Lower bounds from smaller clusters, for charges (−1, −1, −2, +4) of masses (2, 2, 1.5, 1)

Four point charges move in continuous three-dimensional space, with H = Σ pᵢ²/2mᵢ + Σᵢ<ⱼ qᵢqⱼ/rᵢⱼ and ħ = 1. Particles 1 to 4 have charges −1, −1, −2, +4 and masses 2, 2, 1.5, 1. E is the bottom of the spectrum, at zero total momentum, with identical particles symmetric in space. Labels such as 14 name groups of particles. Bound E by splitting H.

Bounds are rounded outwards (lower ones down, upper ones up), with each ν in the sums over pairs rounded down. Gaps, and percentages of them, come from the printed numbers.

If H is split into pieces, E is at least the sum of their ground energies. An attraction −g/r with kinetic energy νk²/2, where the momentum k is conjugate to the separation, has the ground energy −g²/(2ν). An isolated pair has ν = 1/mᵢ + 1/mⱼ:
attracting pairs | g | ν | energy alone
14, 24 | 4 | 1.5 | −16/3
34 | 8 | 5/3 | −19.2

Drop the repulsions (12, 13, 23) and divide each particle's kinetic energy equally among its attractions. Rounded down, the pairs get ν₁₄ = ν₂₄ = 5/6; ν₃₄ = 1, so E ≥ −½[2 × 16/(5/6) + 64/1] = −51.200. Better, particle 4 gives 0.17 to 14, 0.17 to 24 and 0.66 to 34. Then ν₁₄ = ν₂₄ = 0.67; ν₃₄ = 1.326, and E ≥ −½[2 × 16/0.67 + 64/1.326] ≥ −48.014.

At zero total momentum p₁ can be eliminated, and any combination Σcₙpₙ with cⱼ − cᵢ = 1 (and c₁ = 0) is conjugate to the separation of i and j. A semidefinite program picks
k₁₄ = 0.677p₂ + 0.777p₃ + p₄, ν₁₄ = 1.089
k₂₄ = −0.677p₂ + 0.1p₃ + 0.323p₄, ν₂₄ = 1.089
k₃₄ = −0.564p₃ + 0.436p₄, ν₃₄ = 1.557
To three decimals, Σνk² is 0.998p₂² + 1.164p₃² + 1.499p₄² + 0.998p₂·p₃ + 0.998p₂·p₄ + 0.997p₃·p₄, and twice the kinetic energy is p₂² + 1.167p₃² + 1.5p₄² + p₂·p₃ + p₂·p₄ + p₃·p₄. Unrounded, the latter minus the former is positive semidefinite. So E ≥ −½[2 × 16/1.089 + 64/1.557] ≥ −35.245.

A triple can also keep part of a repulsion. Each takes a positive part of the kinetic form, which fixes its three ν (rounded here, with their shares of the isolated values; the rest of each is spent in triples that lack that pair). Its energy is at least inf (hφ)/φ for its Hamiltonian h and any φ > 0 (Barta). Here log φ is a polynomial of 255 terms in compactified distances, and Bernstein expansions verify the infimum. With optimized shares:
124: potential −1.36/r₁₄ − 1.36/r₂₄ + 1/r₁₂, with ν₁₄ = 0.5379 (36%), ν₂₄ = 0.5379 (36%), ν₁₂ = 0.2974 (30%). Its pair 14 alone would have −1.719, and the triple is above −2.2052.
134 (and likewise 234): potential −2.64/r₁₄ − 4/r₃₄ + 2/r₁₃, with ν₁₄ = 0.8110 (54%), ν₃₄ = 0.8297 (50%), ν₁₃ = 0.4440 (38%). Its pair 34 alone would have −9.642, and the triple is above −10.3733.
So E ≥ −2.2052 − 2 × 10.3733 ≥ −22.952.

From above, 200 correlated Gaussians give E ≤ −22.590, in ball arithmetic. Relative to that energy:
pieces | E ≥ | gap | seconds
pairs, equal shares | −51.200 | 127% | –
pairs, tuned shares | −48.014 | 113% | –
pairs, mixed momenta | −35.245 | 56% | 0.03
triples | −22.952 | 1.6% | 40
Thus −22.952 ≤ E ≤ −22.590, from the row for triples. Triples close 97% of the gap that pairs leave.

The rest is uncertified. The triples' own trial energies add up to −22.890, so up to about 17% of their gap comes from bounding them, and the rest from the splitting. With the repulsions dropped, the best triples would give about −34.7. In the Gaussian state the repulsion is 1.22 (12) and 6.88 (13, 23), or 64% of the pairs' gap of 12.655. Each triple's mean in that state exceeds its bound. The last column is the loss, relative to |E|, of the best splitting without that triple and its copies.
triple | mean | excess, over all copies | loss without it
124 | −2.1172 | 0.0880 | 6.4%
134 (×2) | −10.2364 | 0.2738 | 42%

The relaxations' optimal ⟨1/r⟩, beside the Gaussian state's:
pairs | coupling | pairs' optimum | triples' optimum | Gaussians
12 | +1 | dropped | 1.2 | 1.22
13, 23 | +2 | dropped | 1.7 | 1.72
14, 24 | −4 | 3.67 | 2.1 | 1.94
34 | −8 | 5.14 | 4.7 | 4.71